An electron in a hexagonal nanocrystal with 19 facets

In nm, the crystal is cut out by z ≥ −3, x ≤ 3, x − z ≤ 5 and x + 2z ≤ 6, with their images under rotations by 60° about z. Bound the lowest eigenvalue λ of the continuum −∇² with hard walls, and the confinement energy 38.1λ/m meV for an effective mass of m = 0.13 electron masses.

Bounds are rounded outwards (lower ones down, upper ones up). Gaps, percentages and energies in meV come from the printed bounds.

facet | copies | corners | area | distance from (0, 0, −1/2) | copies×area/distance
z = −3 | 1 | (−2, −2√3/3, −3), (0, −4√3/3, −3), (2, −2√3/3, −3), (2, 2√3/3, −3), (0, 4√3/3, −3), (−2, 2√3/3, −3) | 8√3 | 5/2 | 16√3/5
x = 3 | 6 | (3, −√3, −2), (3, √3, −2), (3, √3, 3/2), (3, −√3, 3/2) | 7√3 | 3 | 14√3
x − z = 5 | 6 | (2, −2√3/3, −3), (2, 2√3/3, −3), (3, √3, −2), (3, −√3, −2) | 5√6/3 | 9√2/4 | 40√3/9
x + 2z = 6 | 6 | (3, −√3, 3/2), (3, √3, 3/2), (0, 0, 3) | 3√15/2 | 7√5/5 | 45√3/7

The volume is 20√3/3 + 42√3 + 15√3 + 21√3 = 254√3/3, and a ball of that volume has a lower level (Faber–Krahn), so λ ≥ 0.9222. A trial state that is constant on scaled copies of the surface gives λ ≤ π²Σ(area/distance)/(3×volume) ≈ π²×48.624/(3×146.65), at most 1.091.

The section at height z has the area S = 50√3 + 20√3 z + 2√3 z² for −3 ≤ z ≤ −2, 18√3 for −2 ≤ z ≤ 3/2 and 72√3 − 48√3 z + 8√3 z² for 3/2 ≤ z ≤ 3. By Faber–Krahn in the plane it costs at least V = (2.4048255…)²π/S, so the lowest level of −f″ + Vf is a lower bound. With each slab's least V, integrate −f″ + Vf = 0.886f downwards from f(3) = 0:

down to z | largest S | V ≥ | −f′/f
2.8 | 0.5543 | 32.7 | 6.96
2.4 | 4.988 | 3.64 | 2.31
2 | 13.86 | 1.31 | 1.30
1.6 | 27.16 | 0.668 | 0.794
1.2 | 31.18 | 0.582 | 0.507
0.8 | 31.18 | 0.582 | 0.318
0.4 | 31.18 | 0.582 | 0.172
0 | 31.18 | 0.582 | 0.045
−0.4 | 31.18 | 0.582 | −0.077
−0.8 | 31.18 | 0.582 | −0.207
−1.2 | 31.18 | 0.582 | −0.361
−1.6 | 31.18 | 0.582 | −0.568
−2 | 31.18 | 0.582 | −0.900
−2.4 | 31.18 | 0.582 | −1.61
−2.8 | 23.42 | 0.775 | −4.74
−3 | 16.77 | 1.08 | −85

With no node, λ ≥ 0.886. Among states even under x → −x and y → −y, Liu's Crouzeix–Raviart bound (11518 faces) puts the first two levels above 0.896 and 1.75. Given the second, Lehmann–Goerisch turns each Ritz upper bound into a lower one, here with polynomials on 56 tetrahedra:

degree | functions | lower | upper | gap/upper | time
2 | 65 | 0.933 | 0.996 | 6.3% | 10 ms
3 | 230 | 0.9656 | 0.9681 | 0.26% | 30 ms
4 | 558 | 0.96674 | 0.96724 | 0.052% | 80 ms
6 | 1927 | 0.967009 | 0.967083 | 0.0077% | 0.3 s

With 0.967009 ≤ λ ≤ 0.967083, the energy is 283.408 to 283.430 meV, of which Faber–Krahn proves 95% and the slices 92%. The lowest level that is odd under x → −x lies in [1.9206, 1.9238], by the same method, so it is 279.45 to 280.42 meV higher.